Hydrogen in a hard sphere with a rhombic field

In atomic units and without spin, H = ½p² − 1/r + 0.4(x² − y²) in the continuum ball r < 3, with ψ = 0 at its wall. Enclose E, the lowest level with L_z ≡ 0 mod 2, odd parity in y and odd parity in z. Levels are counted within that sector.

Bounds are rounded outwards (lower ones and floors down, upper ones up). Gaps come from the printed numbers.

Split off U = 0.4(x² − y²), which is at least −3.6 in the ball. The rest separates, and local energies bound its first levels:
level | orbital (m) | at least | with U = −3.6
1 | 4f (2) | 2.203 | −1.397
2 | 6h (2) | 4.398 | 0.798
3 | 6h (4) | 4.398 | 0.798
4 | 5f (2) | 5.405 | 1.805
5 | 8k (2) | 7.109 | 3.509
6 | 8k (4) | 7.109 | 3.509
7 | 8k (6) | 7.109 | 3.509
8 | 7h (2) | 8.786 | 5.186

Try f = r³(3 − r)Y(3, 2), where Y(ℓ, m) are normalized spherical harmonics with Condon–Shortley signs, taken real and going as sin mφ.
  (x² − y²)Y(3, 2) = r²[(2√33/33)Y(5, 4)], and ⟨r²⟩ = 135/26.
With ⟨½p²⟩ = 55/18 and ⟨1/r⟩ = 11/24, E ≤ 55/18 − 11/24 ≤ 2.598, and the variance is 5.392. Temple's bound E ≥ ⟨H⟩ − variance/(ρ − ⟨H⟩) needs a floor ρ under level 2 but above ⟨H⟩, and 0.798 is too low.

To raise it, replace U by sU − 3.6(1 − s), so that every level rises with s. A floor ρ for one level then stays valid at larger s. There, each negative root of (H − ρ)v = μ(H − ρ)²v in a basis gives a floor ρ + 1/μ for one of the levels below (Lehmann). With 168 polynomials, and each s chosen beforehand from their Ritz values:
s | floor used | new floors, from level 1 | seconds, given the matrices
0.4 | 5.186 for level 8 | 0.014, 2.077, 2.355, 3.250, 4.718, 4.934, 5.155 | 0.01
0.45 | 5.155 for level 7 | 0.186, 2.234, 2.546, 3.431, 4.867, 5.110 | 0.01
0.5 | 5.110 for level 6 | 0.358, 2.390, 2.736, 3.612, 5.017 | 0.01
0.85 | 5.017 for level 5 | 1.530, 3.475, 4.043, 4.883 | 0.009
1 | 4.883 for level 4 | 2.018, 3.934, 4.590 | 0.009
With ρ = 3.934 as the floor for level 2, the single function f gives about 2.5972 − 5.392/1.337, so E ≥ −1.5. Four orthogonal functions, each normalized, do better:
function | row of H | row of H² | coefficient
r³(3 − r)Y(3, 2) | 2.59722, 1.35887, 0.75477, 0 | 12.1371, 25.3453, 6.7090, 3.5436 | 100
r³(3 − r)(r − 9/4)Y(3, 2) | 1.35887, 6.92130, 0.39279, 0.59494 | 25.3453, 99.6992, 8.0304, 14.9836 | −25
r⁵(3 − r)Y(5, 4) | 0.75477, 0.39279, 5.41667, 2.80596 | 6.7090, 8.0304, 52.6048, 100.5147 | −18
r⁵(3 − r)(r − 39/16)Y(5, 4) | 0, 0.59494, 2.80596, 12.33832 | 3.5436, 14.9836, 100.5147, 346.3698 | 5
That mixture has ⟨H⟩ ≈ 22549.65278/10974 ≈ 2.05483, ⟨H²⟩ ≈ 47439.7142/10974 ≈ 4.3229 and variance 0.101, so 2.001 ≤ E ≤ 2.055.

Lehmann's lower bound is Temple's for the best mixture. Here it and Ritz's upper bound use polynomials in r, x, y and z that vanish at the wall, and Δ ≈ 1.92 is the distance to level 2.
degree | functions | Lehmann from 3.934 | Ritz | gap/Δ | seconds, given the matrices
4 | 1 | −1.5 | 2.6 | 2.1 | 0.004
5 | 2 | 1.94 | 2.21 | 0.14 | 0.003
6 | 5 | 1.97 | 2.09 | 0.063 | 0.003
7 | 8 | 2.011 | 2.030 | 0.0099 | 0.003
8 | 14 | 2.0154 | 2.0224 | 0.0036 | 0.004
10 | 30 | 2.01823 | 2.01845 | 1.1e-4 | 0.004
12 | 55 | 2.0183438 | 2.0183524 | 4.5e-6 | 0.006
14 | 91 | 2.01835110 | 2.01835122 | 6.3e-8 | 0.009
The first floor, 0.798, is below E itself.

The best function has ⟨x² − y²⟩ ≈ −0.945 (f has 0), and its largest weights are 0.9170 on Y(3, 2), 0.0787 on Y(5, 4), 0.0022 on Y(7, 6), 0.0020 on Y(5, 2) and 7.0e-5 on Y(7, 4) (uncertified).

Scaling the applied field:
factor | steps in s | level 2's floor before | after | lower | upper
0.1 | 1 | 4.038 | 4.362 | 2.20184 | 2.20185
0.3 | 2 | 3.318 | 4.185 | 2.18731 | 2.18732
0.7 | 3 | 1.878 | 4.093 | 2.11383 | 2.11384
1 | 5 | 0.798 | 3.934 | 2.01835 | 2.01836
1.3 | 7 | −0.282 | 3.766 | 1.88646 | 1.88647